Effective mass along ∇x from the ground state's density, in a tetragonal lattice with space group P4̄2c

In the infinite continuum, H = −∇² + (∇²√ρ)/√ρ has ground state √ρ, where

ρ = 1 − 0.2 C₁ − 0.25 C₂ + 0.8 C₃
C₁ = cos x + cos y
C₂ = cos x sin z − cos y sin z
C₃ = sin x sin y sin 2z

The coordinates are the phases of the reciprocal basis vectors, in which ∇² = ∂x² + ∂y² + 1.5∂z². For small k along ∇x the lowest band is φ|k|². Bound φ = m/m*, which is also a mean-field condensate's superfluid fraction at this density.

Bounds and percentage ranges are rounded outwards (lower limits down, upper ones up). Percentages come from the printed numbers.

For periodic u, the state √ρ exp(iκ(x + u)) has energy κ²J, where J = ⟨ρ|∇(x + u)|²⟩ is a mean over the cell. The best u is exact to order κ², so φ = min J. Subdividing the cell proves 0.11 ≤ ρ ≤ 1.89, so φ ≥ 0.11. By Cauchy–Schwarz, any conserved current also gives a lower bound. A uniform one gives φ ≥ 1/⟨1/ρ⟩ ≥ 0.80, and straight streamlines (Leggett) the mean of each line's harmonic mean, φ ≥ 0.86. At fixed x, ρ averages to 1 − 0.2 cos x, so the best u(x) gives the harmonic mean of that, φ ≤ 0.980.

Any u has a residual r = ∇·ρ∇(x + u), and correcting it would lower J by exactly ⟨r (−∇·ρ∇)⁻¹ r⟩. Replacing ρ there by its extremes puts the minimum between J − R/0.11 and J − R/1.89, where R = ⟨r (−∇²)⁻¹ r⟩. These 21 waves are needed, with −∇²f = tf:

wave | t | mean square
f₁ = sin x | 1 | 1/2
f₂ = sin x sin z | 2.5 | 1/4
f₃ = cos x sin y sin 2z | 8 | 1/8
f₄ = sin x cos y | 2 | 1/4
f₅ = sin y cos z | 2.5 | 1/4
f₆ = sin x cos y sin z | 3.5 | 1/8
f₇ = sin 2x | 4 | 1/2
f₈ = sin 2x sin z | 5.5 | 1/4
f₉ = cos 2x sin y cos z | 6.5 | 1/8
f₁₀ = cos x sin 2y cos z | 6.5 | 1/8
f₁₁ = sin y sin 2z | 7 | 1/4
f₁₂ = sin 2x cos 2y | 8 | 1/4
f₁₃ = sin x cos y cos 2z | 8 | 1/8
f₁₄ = sin 2x cos 2z | 10 | 1/4
f₁₅ = cos 2x sin y sin 2z | 11 | 1/8
f₁₆ = cos x sin 2y sin 2z | 11 | 1/8
f₁₇ = sin y cos 3z | 14.5 | 1/4
f₁₈ = cos 2x sin y cos 3z | 18.5 | 1/8
f₁₉ = cos x sin 2y cos 3z | 18.5 | 1/8
f₂₀ = sin 2x cos 4z | 28 | 1/4
f₂₁ = sin 2x cos 2y cos 4z | 32 | 1/8

∇x·∇C₁ = −f₁, ∇x·∇C₂ = −f₂ and ∇x·∇C₃ = f₃. So u = 0 has r = 0.2 f₁ + 0.25 f₂ + 0.8 f₃ and R = 0.2²×(1/2)/1 + 0.25²×(1/4)/2.5 + 0.8²×(1/8)/8 ≈ 0.03625, giving 0.670 ≤ φ ≤ 0.981, which gains nothing from below. Next vary u in f₁, f₂ and f₃.

−∇·(C₁∇f₁) = f₄ + f₇
−∇·(C₂∇f₁) = −f₆ + f₈
−∇·(C₃∇f₁) = −f₁₅
−∇·(C₁∇f₂) = (5/2) f₆ + (7/4) f₈
−∇·(C₂∇f₂) = −(1/2) f₄ + (1/2) f₇ + 2 f₁₃ − (5/4) f₁₄
−∇·(C₃∇f₂) = −(3/8) f₅ − (1/8) f₉ − (9/8) f₁₇ + (13/8) f₁₈
−∇·(C₁∇f₃) = (7/2) f₁₁ + (9/2) f₁₅ + (9/2) f₁₆
−∇·(C₂∇f₃) = f₅ + (3/2) f₉ − (3/2) f₁₀ − (5/2) f₁₇ − 3 f₁₈ + 3 f₁₉
−∇·(C₃∇f₃) = (1/4) f₇ − (1/2) f₁₂ − (7/4) f₂₀ + 2 f₂₁

With coefficients c₁, c₂ and c₃, J = 1 − 0.2 c₁ − 0.125 c₂ − 0.2 c₃ + 0.5 c₁² + 0.625 c₂² + c₃². Near its minimum, u = 0.2 f₁ + 0.1 f₂ + 0.1 f₃ has J ≈ 0.9638 and
r = 0.0275 f₄ + 0.055 f₅ + 0.0325 f₇ + 0.085 f₈ + 0.0475 f₉ − 0.0375 f₁₀ + 0.07 f₁₁ + 0.04 f₁₂ + 0.05 f₁₃ − 0.03125 f₁₄ + 0.25 f₁₅ + 0.09 f₁₆ + 0.0275 f₁₇ − 0.205 f₁₈ + 0.075 f₁₉ + 0.14 f₂₀ − 0.16 f₂₁.
Then R ≈ 0.00263 (its largest parts being 27% from f₁₅, 12% from f₈ and 12% from f₅), so 0.939 ≤ φ ≤ 0.963. The best u has the symmetry of ∇x·∇ρ, and all such waves up to a cutoff give:

symmetrized waves in u | J ≤ | φ ≥ | φ ≤ | width/(1 − φ) | time
20 with t ≤ 8 | 0.963 | 0.947 | 0.962 | 38% | 6 ms
47 with t ≤ 14.5 | 0.9615 | 0.9545 | 0.9611 | 17% | 1 ms
104 with t ≤ 25 | 0.9611 | 0.9575 | 0.9609 | 8.6% | 7 ms
230 with t ≤ 41.5 | 0.96060 | 0.95997 | 0.96057 | 1.5% | 9 ms
336 with t ≤ 53.5 | 0.96056 | 0.96018 | 0.96054 | 0.91% | 15 ms

So 1.04108 ≤ m*/m ≤ 1.04148. The table's percentages take 1 − φ as 0.03946. Second order in ρ − 1 gives 1 − 0.03625, which is provably too high, by 8.1% to 9.0% of 1 − φ. Along ∇z, φ lies in [0.9092, 0.9101], so that direction is heavier.

Changing the modulation gives:

ρ | second order | certified φ
1 − 0.1 C₁ − 0.125 C₂ + 0.4 C₃ | 0.9909 | [0.9907, 0.9908]
1 − 0.25 C₂ + 0.8 C₃ | 0.9838 | [0.9822, 0.9825]
1 − 0.2 C₁ + 0.8 C₃ | 0.9700 | [0.9680, 0.9682]
1 − 0.2 C₁ − 0.25 C₂ | 0.9738 | [0.9728, 0.9729]